Bounding H² instead of H: a cluster–Ising model on a triangle

Each site has a spin ½ with Pauli matrices X, Y, Z, and a string is a product of these. Enclose the lowest eigenvalue E₀ of
  (a) H = −X₁Z₂Z₃ − Z₁X₂Z₃ − Z₁Z₂X₃ + 2X₁X₂ + 2X₁X₃ + 2X₂X₃
  (b) H = −3X₁Z₂Z₃ − 3Z₁X₂Z₃ − 3Z₁Z₂X₃ − Z₁Z₂ − Z₁Z₃ − Z₂Z₃
  (c) H = −4X₁Z₂Z₃ − 4Z₁X₂Z₃ − 4Z₁Z₂X₃ + 3X₁X₂ + 3X₁X₃ + 3X₂X₃

Bounds are rounded outwards (lower ones down, upper ones up). Percentages come from the rounded numbers as printed.

(a) A sum Σ aP of mutually anticommuting strings squares to Σ a², so it is at least −√(Σ a²). Splitting the terms into such groups,
  2X₁X₂ − Z₁X₂Z₃ ≥ −√(4 + 1) = −√5
  2X₁X₃ − X₁Z₂Z₃ ≥ −√(4 + 1) = −√5
  2X₂X₃ − Z₁Z₂X₃ ≥ −√(4 + 1) = −√5
and E₀ ≥ −3√5 ≥ −6.7083.

In H², only commuting pairs leave cross terms:
  2(−X₁Z₂Z₃)(−Z₁X₂Z₃) = 2Y₁Y₂
  2(−X₁Z₂Z₃)(−Z₁Z₂X₃) = 2Y₁Y₃
  2(−X₁Z₂Z₃)(2X₂X₃) = 4X₁Y₂Y₃
  2(−Z₁X₂Z₃)(−Z₁Z₂X₃) = 2Y₂Y₃
  2(−Z₁X₂Z₃)(2X₁X₃) = 4Y₁X₂Y₃
  2(−Z₁Z₂X₃)(2X₁X₂) = 4Y₁Y₂X₃
  2(2X₁X₂)(2X₁X₃) = 8X₂X₃
  2(2X₁X₂)(2X₂X₃) = 8X₁X₃
  2(2X₁X₃)(2X₂X₃) = 8X₁X₂
So H² = 15 + 2Y₁Y₂ + 2Y₁Y₃ + 4X₁Y₂Y₃ + 2Y₂Y₃ + 4Y₁X₂Y₃ + 4Y₁Y₂X₃ + 8X₂X₃ + 8X₁X₃ + 8X₁X₂. Shifting H cancels X₂X₃, X₁X₃ and X₁X₂: (H − 2)² = 19 + 2Y₁Y₂ + 2Y₁Y₃ + 4X₁Y₂Y₃ + 4X₁Z₂Z₃ + 2Y₂Y₃ + 4Y₁X₂Y₃ + 4Z₁X₂Z₃ + 4Y₁Y₂X₃ + 4Z₁Z₂X₃.

Grouping again,
  4Z₁Z₂X₃ + 4Y₁X₂Y₃ ≤ √(16 + 16) = 4√2
  4Y₁Y₂X₃ + 4X₁Z₂Z₃ ≤ √(16 + 16) = 4√2
  4Z₁X₂Z₃ + 4X₁Y₂Y₃ ≤ √(16 + 16) = 4√2
  2Y₁Y₂ + 2Y₁Y₃ + 2Y₂Y₃ ≤ 6 (term by term)
Thus (H − 2)² ≤ 25 + 12√2 and E₀ ≥ −4.4785.

For an upper bound, take the state (unnormalized, with Z = 1 on ↑):
  2|↑↑↑⟩ + |↑↑↓⟩ + |↑↓↑⟩ − |↑↓↓⟩ + |↓↑↑⟩ − |↓↑↓⟩ − |↓↓↑⟩ − 2|↓↓↓⟩ on sites 1, 2 and 3, with ⟨X₁X₂⟩ = ⟨X₁X₃⟩ = ⟨X₂X₃⟩ = −2/7, ⟨X₁Z₂Z₃⟩ = ⟨Z₁X₂Z₃⟩ = ⟨Z₁Z₂X₃⟩ = 6/7
This gives ⟨H⟩ = −6/7 − 6/7 − 6/7 + 2·(−2/7) + 2·(−2/7) + 2·(−2/7) = −30/7 ≤ −4.2857.

Hence −4.4785 ≤ E₀ ≤ −4.2857, a gap of 4.5% of the trial energy's depth below the spectrum's mean (at 0). Numerically (uncertified) E₀ ≈ −4.2915, so the lower bound has 97% of the slack.

(b) Grouping the terms,
  −Z₁Z₂ − 3Z₁X₂Z₃ ≥ −√(1 + 9) = −√10
  −3Z₁Z₂X₃ − Z₂Z₃ ≥ −√(9 + 1) = −√10
  −Z₁Z₃ − 3X₁Z₂Z₃ ≥ −√(1 + 9) = −√10
and E₀ ≥ −3√10 ≥ −9.4869.

The cross terms are
  2(−3X₁Z₂Z₃)(−3Z₁X₂Z₃) = 18Y₁Y₂
  2(−3X₁Z₂Z₃)(−3Z₁Z₂X₃) = 18Y₁Y₃
  2(−3X₁Z₂Z₃)(−Z₂Z₃) = 6X₁
  2(−3Z₁X₂Z₃)(−3Z₁Z₂X₃) = 18Y₂Y₃
  2(−3Z₁X₂Z₃)(−Z₁Z₃) = 6X₂
  2(−3Z₁Z₂X₃)(−Z₁Z₂) = 6X₃
  2(−Z₁Z₂)(−Z₁Z₃) = 2Z₂Z₃
  2(−Z₁Z₂)(−Z₂Z₃) = 2Z₁Z₃
  2(−Z₁Z₃)(−Z₂Z₃) = 2Z₁Z₂
So H² = 30 + 18Y₁Y₂ + 18Y₁Y₃ + 6X₁ + 18Y₂Y₃ + 6X₂ + 6X₃ + 2Z₂Z₃ + 2Z₁Z₃ + 2Z₁Z₂.

Grouping again,
  6X₁ + 2Z₁Z₂ + 18Y₁Y₃ ≤ √(36 + 4 + 324) = 2√91
  6X₂ + 18Y₁Y₂ + 2Z₂Z₃ ≤ √(36 + 324 + 4) = 2√91
  6X₃ + 2Z₁Z₃ + 18Y₂Y₃ ≤ √(36 + 4 + 324) = 2√91
Thus H² ≤ 30 + 6√91 and E₀ ≥ −9.3401.

For an upper bound, take the state:
  3|↑↑↑⟩ + 2|↑↑↓⟩ + 2|↑↓↑⟩ − 2|↑↓↓⟩ + 2|↓↑↑⟩ − 2|↓↑↓⟩ − 2|↓↓↑⟩ − 3|↓↓↓⟩ on sites 1, 2 and 3, with ⟨Z₁Z₂⟩ = ⟨Z₁Z₃⟩ = ⟨Z₂Z₃⟩ = 5/21, ⟨X₁Z₂Z₃⟩ = ⟨Z₁X₂Z₃⟩ = ⟨Z₁Z₂X₃⟩ = 20/21
This gives ⟨H⟩ = −3·(20/21) − 3·(20/21) − 3·(20/21) − 5/21 − 5/21 − 5/21 = −65/7 ≤ −9.2857.

Hence −9.3401 ≤ E₀ ≤ −9.2857, a gap of 0.59% of the trial energy's depth below the spectrum's mean (at 0). Numerically E₀ ≈ −9.2915, so the lower bound has 89% of the slack.

(c) Grouping the terms,
  3X₁X₂ − 4Z₁X₂Z₃ ≥ −√(9 + 16) = −5
  3X₁X₃ − 4X₁Z₂Z₃ ≥ −√(9 + 16) = −5
  3X₂X₃ − 4Z₁Z₂X₃ ≥ −√(9 + 16) = −5
and E₀ ≥ −15.

The cross terms are
  2(−4X₁Z₂Z₃)(−4Z₁X₂Z₃) = 32Y₁Y₂
  2(−4X₁Z₂Z₃)(−4Z₁Z₂X₃) = 32Y₁Y₃
  2(−4X₁Z₂Z₃)(3X₂X₃) = 24X₁Y₂Y₃
  2(−4Z₁X₂Z₃)(−4Z₁Z₂X₃) = 32Y₂Y₃
  2(−4Z₁X₂Z₃)(3X₁X₃) = 24Y₁X₂Y₃
  2(−4Z₁Z₂X₃)(3X₁X₂) = 24Y₁Y₂X₃
  2(3X₁X₂)(3X₁X₃) = 18X₂X₃
  2(3X₁X₂)(3X₂X₃) = 18X₁X₃
  2(3X₁X₃)(3X₂X₃) = 18X₁X₂
So H² = 75 + 32Y₁Y₂ + 32Y₁Y₃ + 24X₁Y₂Y₃ + 32Y₂Y₃ + 24Y₁X₂Y₃ + 24Y₁Y₂X₃ + 18X₂X₃ + 18X₁X₃ + 18X₁X₂. Shifting H cancels X₂X₃, X₁X₃ and X₁X₂: (H − 3)² = 84 + 32Y₁Y₂ + 32Y₁Y₃ + 24X₁Y₂Y₃ + 24X₁Z₂Z₃ + 32Y₂Y₃ + 24Y₁X₂Y₃ + 24Z₁X₂Z₃ + 24Y₁Y₂X₃ + 24Z₁Z₂X₃.

Grouping again,
  32Y₁Y₂ + 24Y₁X₂Y₃ ≤ √(1024 + 576) = 40
  24Y₁Y₂X₃ + 32Y₂Y₃ ≤ √(576 + 1024) = 40
  32Y₁Y₃ + 24X₁Y₂Y₃ ≤ √(1024 + 576) = 40
  24Z₁Z₂X₃ + 24Z₁X₂Z₃ + 24X₁Z₂Z₃ ≤ 72 (term by term)
Thus (H − 3)² ≤ 276 and E₀ ≥ 3 − 2√69 ≥ −13.6133.

For an upper bound, take the state:
  3|↑↑↑⟩ + 2|↑↑↓⟩ + 2|↑↓↑⟩ − 2|↑↓↓⟩ + 2|↓↑↑⟩ − 2|↓↑↓⟩ − 2|↓↓↑⟩ − 3|↓↓↓⟩ on sites 1, 2 and 3, with ⟨X₁X₂⟩ = ⟨X₁X₃⟩ = ⟨X₂X₃⟩ = −4/21, ⟨X₁Z₂Z₃⟩ = ⟨Z₁X₂Z₃⟩ = ⟨Z₁Z₂X₃⟩ = 20/21
This gives ⟨H⟩ = −4·(20/21) − 4·(20/21) − 4·(20/21) + 3·(−4/21) + 3·(−4/21) + 3·(−4/21) = −92/7 ≤ −13.1428.

Hence −13.6133 ≤ E₀ ≤ −13.1428, a gap of 3.6% of the trial energy's depth below the spectrum's mean (at 0). Numerically E₀ ≈ −13.1655, so the lower bound has 95% of the slack.